Three electrons on a ring with a sideways force

Three electrons (ħ = m = 1) move in the continuum on a ring of circumference 12, with −6 ≤ x ≤ 6, in the potential v(x) = −0.5 cos(πx/6). They have the softened Coulomb repulsion w(r) = 1/√(r² + 0.0625) along the chord r = (12/π)|sin(πΔx/12)|. E is the lowest doublet without flux. What does a flux Φ of half a quantum do?

Bounds, including those on w and one-electron levels, are rounded outwards (lower ones down, upper ones up). Gaps come from the printed numbers.

The lowest one-electron levels are:
Φ | orbital | free wavenumber | energy to first order in v | certified at least
0 | 1 | 0 | 0 + 0 | −0.324
0 | 2, 3 | ±(1/6)π | 0.137 + 0 ± 0 | 0.008, 0.278
0 | 4, 5 | ±(1/3)π | 0.548 + 0 ± 0 | 0.585, 0.639
½ | 1, 2 | ±(1/12)π | 0.034 + 0 ± 0.250 | −0.324, 0.006
½ | 3, 4 | ±(1/4)π | 0.308 + 0 ± 0 | 0.304, 0.466
Dropping w gives E ≥ −2 × 0.324 + 0.008 = −0.640, and w ≥ w(12/π) ≥ 0.261 for each of three pairs raises that to 0.143.

A preliminary trial state gives E ≤ 1.16. Bazley's inequality w ≥ P[P(w + c)⁻¹P]⁻¹P − c holds for any projection P and shift c > 0. If P keeps the orbital products with energy under the cutoff 1.16 + 3c, all others stay at or above 1.16, and a finite matrix gives the bound. Projected singly, the pairs in the orbitals (1,1,2), even or odd under exchange, would trade means for harmonic means:
pair | number | ⟨w⟩ | 1/⟨1/(w + 0.3)⟩ − 0.3
(1,1) even | 1 | 1.263 | 0.839
(1,2) odd | 1.5 | 0.849 − 0.369 ≈ 0.480 | 0.429
(1,2) even | 0.5 | 0.849 + 0.369 ≈ 1.218 | 0.804
First order is about −0.640 + 1.263 + 1.5 × 0.480 + 0.5 × 1.218 ≈ 1.952. The cutoff 2.06 keeps 80 doublets and gives 1.125. The best trial state's main configurations in the first eight orbitals have these uncertified weights.
orbitals | energy | in that matrix's lowest state | in the best trial state
(1,2,3) | −0.324 + 0.008 + 0.278 = −0.038 | 0.3385 | 0.3518
(1,1,2) | −2 × 0.324 + 0.008 = −0.640 | 0.3956 | 0.3474
(1,1,4) | −2 × 0.324 + 0.585 = −0.063 | 0.1106 | 0.1092
(1,3,4) | −0.324 + 0.278 + 0.585 = 0.539 | 0.0613 | 0.0734
(1,2,5) | −0.324 + 0.008 + 0.639 = 0.323 | 0.0383 | 0.0471
(2,2,4) | 2 × 0.008 + 0.585 = 0.601 | 0.0149 | 0.0170
(2,3,3) | 0.008 + 2 × 0.278 = 0.564 | 0.0141 | 0.0159
all others | – | 0.0267 | 0.0382

Rayleigh–Ritz gives upper bounds, and gaps are relative to w's effect, 1.78.
c | cutoff | states | lower | upper | gap | time
0.3 | 2.06 | 80 | 1.125 | 1.152 | 1.5% | 40 ms
1 | 4.16 | 240 | 1.1363 | 1.1462 | 0.56% | 60 ms
3 | 10.16 | 876 | 1.1417 | 1.1439 | 0.12% | 0.39 s
At the fixed cutoff 4.16, c = 0.05 gives 1.1295, c = 0.5 gives 1.1338, c = 1 gives 1.1363 and c = 1.1 gives only the omitted states' 4.16 − 3 × 1.1 = 0.86. Altogether 1.1417 ≤ E ≤ 1.1439.

The same method encloses the other states.
state | bound without w | main orbitals and weight | lower | upper | minus E
lowest quartet at Φ = 0 | −0.038 | (1,2,3), 84% | 1.16565 | 1.16577 | [0.02175, 0.02407]
lowest doublet at Φ = ½ | −0.642 | (1,1,2), 33% | 1.1122 | 1.1144 | [−0.0317, −0.0273]
lowest quartet at Φ = ½ | −0.014 | (1,2,3), 84% | 1.22546 | 1.22560 | [0.08156, 0.08390]
The flux lowers the ground state by between 0.0273 and 0.0317. The ground state is a doublet at both fluxes.

Other repulsions give:
w | ground state at Φ = 0 | at Φ = ½ | shift
0.1/√(r² + 0.0625) | doublet [−0.39036, −0.38979] | doublet [−0.39392, −0.39335] | [−0.00413, −0.00299]
0.25/√(r² + 0.0625) | doublet [−0.0562, −0.0516] | doublet [−0.0630, −0.0585] | [−0.0114, −0.0023]
0.5/√(r² + 0.0625) | doublet [0.4153, 0.4230] | doublet [0.4003, 0.4076] | [−0.0227, −0.0077]
1.5/√(r² + 0.0625) | quartet [1.71298, 1.71360] | doublet [1.6983, 1.7000] | [−0.01530, −0.01298]